Vibrational levels v = 0 to 7 of ²⁴Mg³⁴S⁻

The ²Σ⁺ state of ²⁴Mg³⁴S⁻, not rotating and with electron spin ignored, is modelled in cm⁻¹ on the whole line by

H = −3.07 d²/dx² + V, V = 17180y² + 1400y³ − 700y⁴ − 1400y⁵, y = 1 − e⁻ˣ < 1.

Here x = 1.6(r − 2.23) for a bond length r in Å, and the reduced mass 14.058 u gives the kinetic coefficient K = 3.07. V was fitted to B3LYP/def2-TZVPPD energies from 1.98 to 2.65 Å (rms error 1 cm⁻¹ about its unrounded minimum) and made to keep a single well outside that range; the rounded numbers define H.

Enclose the eigenvalues E₀ < … < E₇. Could a single Morse curve have these 8 levels? All claims are about this model, not about experiment.

Bounds, including derived ones and any figure marked "at least", are rounded outwards (lower ones down, upper ones up). Unless stated otherwise, widths and differences come from the printed numbers.

A lower bound on E₇ from a trial function needs one on E₈ first. The Morse curve M = 16400(y + 0.002)² − 2 lies under V, since V − M ≈ 1.934 − 65.6y + 780y² + 1400y³ − 700y⁴ − 1400y⁵ is never negative for y ≤ 1 (Sturm's theorem). Its levels, 449.6647(v + ½) − 3.07(v + ½)² − 2, are lower bounds by the min–max principle: E₀ ≥ 222.0, E₁ ≥ 665.5, E₂ ≥ 1102.9, E₃ ≥ 1534.2, E₄ ≥ 1959.3, E₅ ≥ 2378.2, E₆ ≥ 2791.1, E₇ ≥ 3197.7 and E₈ ≥ 3598.3.

As trial functions take φ_v = exp(−(74.4 − v)x − 74.6e⁻ˣ) L_v^(148.8 − 2v)(149.2e⁻ˣ), with L a Laguerre polynomial. They are the eigenfunctions of a Morse curve close to 17085(y + 0.00402)², and their mean energies ε and variances σ² are rational. Kato's inequalities, ε − σ²/(β − ε) ≤ E_v ≤ ε + σ²/(ε − α) for E_(v−1) ≤ α < ε < β ≤ E_(v+1), pass each level's best bound so far to its neighbour. Going down, the first step is 3278.210 − 363.2/(3598.3 − 3278.210) for E₇. Going up from E₀ ≤ 229.03, the first step is 682.348 + 184.0/453.318 for E₁.

v | ε | σ² | lower | upper
0 | 229.027 | 84.79 | 228.84 | 229.03
1 | 682.348 | 184.0 | 681.93 | 682.76
2 | 1129.844 | 186.4 | 1129.42 | 1130.27
3 | 1571.465 | 153.2 | 1571.11 | 1571.82
4 | 2007.159 | 128.9 | 2006.85 | 2007.46
5 | 2436.879 | 144.4 | 2436.53 | 2437.22
6 | 2860.577 | 219.1 | 2860.05 | 2861.10
7 | 3278.210 | 363.2 | 3277.07 | 3279.09

Lehmann's method uses all functions at once: if (H − λ)(H − 3598.3) is negative on a j-dimensional space, at least j levels lie between λ and 3598.3, and as at most 8 lie below that, E_(8−j) > λ. Take exp(−(67.4 + k)x − 74.6e⁻ˣ) for k = 0, …, N − 1, which span φ₀ to φ₇ at N = 8. With Ritz values from above, the widths for some of the levels, in parts per million of the fundamental (453.5 cm⁻¹), are as follows. The first row is the table above, and the others are taken before rounding. Only the first row's time includes optimizing the exponents.

functions | E₀ | E₁ | E₃ | E₅ | E₆ | E₇ | time
one each | 420 | 1800 | 1600 | 1500 | 2300 | 4500 | 700 ms
N = 8 | <0.001 | 0.0034 | 5.0 | 190 | 450 | 1900 | 9 ms
N = 12 | <0.001 | <0.001 | <0.001 | 0.0048 | 0.031 | 6.0 | 10 ms
N = 16 | <0.001 | <0.001 | <0.001 | <0.001 | <0.001 | <0.001 | 20 ms

For v = 2, 3 and 4, ε is provably below E_v (by up to 0.044), so the mean alone would have been a false upper bound. The best of these enclosures for ²⁴Mg³⁴S⁻, rounded outwards, are:

v | E_v | E_v − 2E_(v−1) + E_(v−2)
0 | [228.84809, 228.84810] | –
1 | [682.31018, 682.31019] | –
2 | [1129.87600, 1129.87601] | [−5.89629, −5.89625]
3 | [1571.50898, 1571.50899] | [−5.93286, −5.93282]
4 | [2007.17260, 2007.17261] | [−5.96938, −5.96934]
5 | [2436.83054, 2436.83055] | [−6.00570, −6.00566]
6 | [2860.44670, 2860.44671] | [−6.04180, −6.04176]
7 | [3277.98531, 3277.98532] | [−6.07757, −6.07753]

A Morse spectrum has equal second differences, so these levels are not one. Extrapolating it from the lowest three gives 21E₂ − 35E₁ + 15E₀ for v = 7. That lies in [3279.26070, 3279.26141], and is too high by at least 1.2 cm⁻¹.

Gaps and ratios use the printed bounds unless stated. Intermediate decimals and uncertified values are each rounded from full precision.